The mixture A₅B₄ in a three-dimensional trap, with Coulomb forces

Five bosons A of mass 1 and four bosons B of mass 4 move in ℝ³, each with p²/2m + ½mx² (ħ = ω = 1). A pair at distance r has V = 0.25/r for AA, V = 0.5/r for AB and V = 1/r for BB. E is the ground-state energy.

Bounds, including those on the pairs' levels, are rounded outwards (lower ones down, upper ones up). The gap and its percentage come from the printed numbers.

The total mass is 5 + 16 = 21. Post's identity makes H − 3/2 a sum of pair terms ½wp² + ½kr² + V, with k = mm′/21 and w = (m + m′)²/(21mm′). Bazley's projection certifies their levels.
pair | number | k | w | √(wk) | first order | level ≥
AA | 10 | 1/21 | 4/21 | 0.09524 | 0.1429 + 0.1995 | 0.3059
AB | 20 | 4/21 | 25/84 | 0.238095 | 0.3571 + 0.5046 | 0.7688
BB | 6 | 16/21 | 4/21 | 0.38095 | 0.5714 + 1.5958 | 1.7174
So E ≥ 1.5 + 10 × 0.3059 + 20 × 0.7688 + 6 × 1.7174 = 30.2394.

The internal kinetic energy of A₅ and B₄ can be reshared, since any normalized mix of pᵢ − P/N, pⱼ − P′/N′ and two species' relative momentum is conjugate to r, with P and P′ their total momenta. A share s from N bosons of total mass M gives like pairs w = 4s/M, and n unlike pairs √w = Σ√(s(N − 1)²/Mn) + √((M + M′)²/21MM′n). A gives 0.24 (was 5/21) to AA and 0.76 (was 16/21) to AB; B gives 0.27 (was 5/21) to AB and 0.73 (was 16/21) to BB (0.56 s to optimize).
pair | w, rounded down | √(wk) | first order | level ≥
AA | 0.24 × 4/5 ≥ 0.19200 | 0.09562 | 0.1434 + 0.1991 | 0.3063
AB | [√(0.76 × 4/25) + √(0.27 × 9/320) + √(21/1600)]² ≥ 0.30296 | 0.2402 | 0.3603 + 0.5024 | 0.7711
BB | 0.73 × 1/4 ≥ 0.18250 | 0.37289 | 0.5593 + 1.6129 | 1.7096
Now E ≥ 1.5 + 10 × 0.3063 + 20 × 0.7711 + 6 × 1.7096 = 30.2426.

From above take exp(−½Σar²), with a = 0.028 for AA, 0.12 for AB and 0.31 for BB. A pair has ⟨r²⟩ = (3/2)R and ⟨1/r⟩ = 2/√(πR), where R is its resistance in a network of conductances a. Modes within A have stiffness 5 × 0.028 + 4 × 0.12 = 0.62 and within B have stiffness 5 × 0.12 + 4 × 0.31 = 1.84. Energies are rounded up.
pair | R | (3/4)a(1/m + 1/m′) | (3/4)kR | ⟨V⟩ | all such pairs
AA | 2/0.62 ≈ 3.226 | 0.0420 | 0.1153 | 0.1571 | 3.1440
AB | (4/5)/0.62 + (3/4)/1.84 + 1/2.400 ≈ 2.1146 | 0.1125 | 0.3021 | 0.3880 | 16.0520
BB | 2/1.84 ≈ 1.08696 | 0.1163 | 0.6212 | 1.0824 | 10.9194
With the centre of mass, E ≤ 31.6154.

So 30.2426 ≤ E ≤ 31.6154. The gap 1.3728 is 8.7% of the trial state's Σ|⟨V⟩| = 15.8, and resharing gained little. Gaussians of the unrounded widths overshoot the reshared levels by totals of 0.1074 for AA, 0.5291 for AB and 0.7195 for BB, leaving 0.0168 for the trial state's extra kinetic energy and rounding.

Scaling every V gives:
V for AB | A's share to AB | Post | reshared | upper
0.1/r | 0.76 | 17.545 | 17.548 | 17.642
2/r | 0.76 | 62.170 | 62.171 | 69.631